Partition function of an Ising spin glass on a 3×3 torus

Spins σ = ±1 on sites a to i have H = −ΣJσσ′ over 18 bonds.
J = 1: ab, bc, de, df, eh, fi
J = −1: ac, ad, ag, be, bh, cf, ci, dg, ef, gh, gi, hi
Bound ln Z at kT = 1.

Bounds are rounded outwards (lower ones down, upper ones up), and the gaps between them come from the printed numbers.

As a trial state, keep only the tree ac, be, ci, de, dg, eh, fi, gi. Correlations multiply along it, with t = tanh(1) = 0.7616, so the other bonds' J⟨σσ⟩ are: ab via cigde, −t⁶; ad via cig, −t⁴; ag via ci, t³; bc via edgi, t⁵; bh via e, t²; cf via i, t²; df via gi, t³; ef via dgi, −t⁴; gh via de, t³; hi via edg, −t⁴. Gibbs–Bogoliubov adds (2t² + 3t³ − 3t⁴ + t⁵ − t⁶)/T to 9 ln 2 + 8 ln cosh(1), so ln Z ≥ 11.245. Retuning the tree's correlations gives 11.801, with ci moving most, to −0.98.

If a random tree contains each bond with probability ρ, then H is the mean of tree models with couplings J/ρ, and convexity bounds ln Z from above. With the three trees
ab, ac, ag, be, de, fi, gh, gi
ad, bc, ci, df, dg, eh, fi, hi
ac, ad, bh, cf, ci, dg, ef, hi
equally likely, ln Z ≤ 9 ln 2 + 4 ln cosh(3) + 4 ln cosh(3/2) ≤ 18.898. Over all 11,664 spanning trees, ρ is the effective resistance: 4/9 on every bond. That gives 18.782.

Any n sites can hold Σρ ≤ n − 1, and within that limit the best ρ evens out |J|/ρ. The densest part is the whole graph, with Σ|J| = 18 for eight tree bonds. So ln Z ≤ 9 ln 2 + 8 ln cosh(9/4) ≤ 18.782, whatever the signs.

Splitting Z by the relative signs of some spins merges them into one, which feels the sum of their fields. Each line bounds one branch's ln Z with its own best ρ, after any constant ΣJσσ′/T among the merged spins.
a = f: field b − 2c − e − g + i; 8 ln 2 + 6 ln cosh(7/3) + ln cosh(2) ≤ 16.7675
a = −f: field b − 2d + e − g − i; 8 ln 2 + 6 ln cosh(7/3) + ln cosh(2) ≤ 16.7675
a = f = h: field −2c − 2g; 7 ln 2 + 3 ln cosh(2) + 3 ln cosh(4/3) ≤ 10.9492
a = f = −h: field 2b − 2c − 2e + 2i; 7 ln 2 + 4 ln cosh(11/4) + 2 ln cosh(3/2) ≤ 14.8067
a = −f = h: field −2d + 2e − 2g − 2i; 7 ln 2 + 4 ln cosh(11/4) + 2 ln cosh(3/2) ≤ 14.8067
a = −f = −h: field 2b − 2d; 7 ln 2 + 3 ln cosh(2) + 3 ln cosh(4/3) ≤ 10.9492
a = f = h = d: field −2c + e − 3g; 6 ln 2 + ln cosh(3) + 2 ln cosh(2) + 2 ln cosh(3/2) ≤ 10.8291
a = f = h = −d: field −2c − e − g; 6 ln 2 + ln cosh(2) + 4 ln cosh(3/2) ≤ 8.9057
a = f = −h = d: field 2b − 2c − e − g + 2i; 6 ln 2 + 3 ln cosh(8/3) + 2 ln cosh(2) ≤ 12.7439
a = f = −h = −d: field 2b − 2c − 3e + g + 2i; 6 ln 2 + 4 ln cosh(3) + ln cosh(2) ≤ 14.7212
a = −f = h = d: field 3e − 3g − 2i; −2 + 6 ln 2 + 3 ln cosh(3) + 2 ln cosh(3/2) ≤ 10.7978
a = −f = h = −d: field e − g − 2i; 2 + 6 ln 2 + 2 ln cosh(2) + 3 ln cosh(4/3) ≤ 10.9310
a = −f = −h = d: field 2b + e − g; −2 + 6 ln 2 + 2 ln cosh(2) + 3 ln cosh(4/3) ≤ 6.9310
a = −f = −h = −d: field 2b − e + g; 2 + 6 ln 2 + 2 ln cosh(2) + 3 ln cosh(4/3) ≤ 10.9310
The table sums Z over these branches and those of further splits, giving each its own retuned tree for the lower bound. The spins are picked greedily for the upper bound, in an untimed search. Gaps are relative to ln Z − 9 ln 2, which by enumeration is 6.200.
spins merged | ln Z ≥ | ln Z ≤ | gap | time
af | 11.988 | 17.461 | 88% | 0.08 s
afh | 12.260 | 15.521 | 53% | 0.1 s
afhd | 12.399 | 14.926 | 41% | 0.2 s
afhdb | 12.417 | 13.332 | 15% | 0.3 s
afhdbi | 12.438 | 12.439 | 0.016% | 0.05 s

Of six rings of 3 bonds, abc, adg, def and ghi are frustrated; of nine rings of 4 bonds, abhg, acfd, bcfe and bcih are frustrated. Enumeration gives the levels −10 (×10), −6 (×76), −2 (×174), 2 (×168), … and ln Z = 12.438. Bethe's choice ρ = 1 gives 14.046, which the bounds already show to be too high. At other temperatures, without branching, ln Z is bounded as follows.
T | tree ≥ | exact | reweighted ≤
4 | 6.53 | 6.77 | 7.45
2 | 7.67 | 8.17 | 10.50
1/2 | 21.43 | 22.31 | 36.70
1/4 | 41.38 | 42.30 | 72.70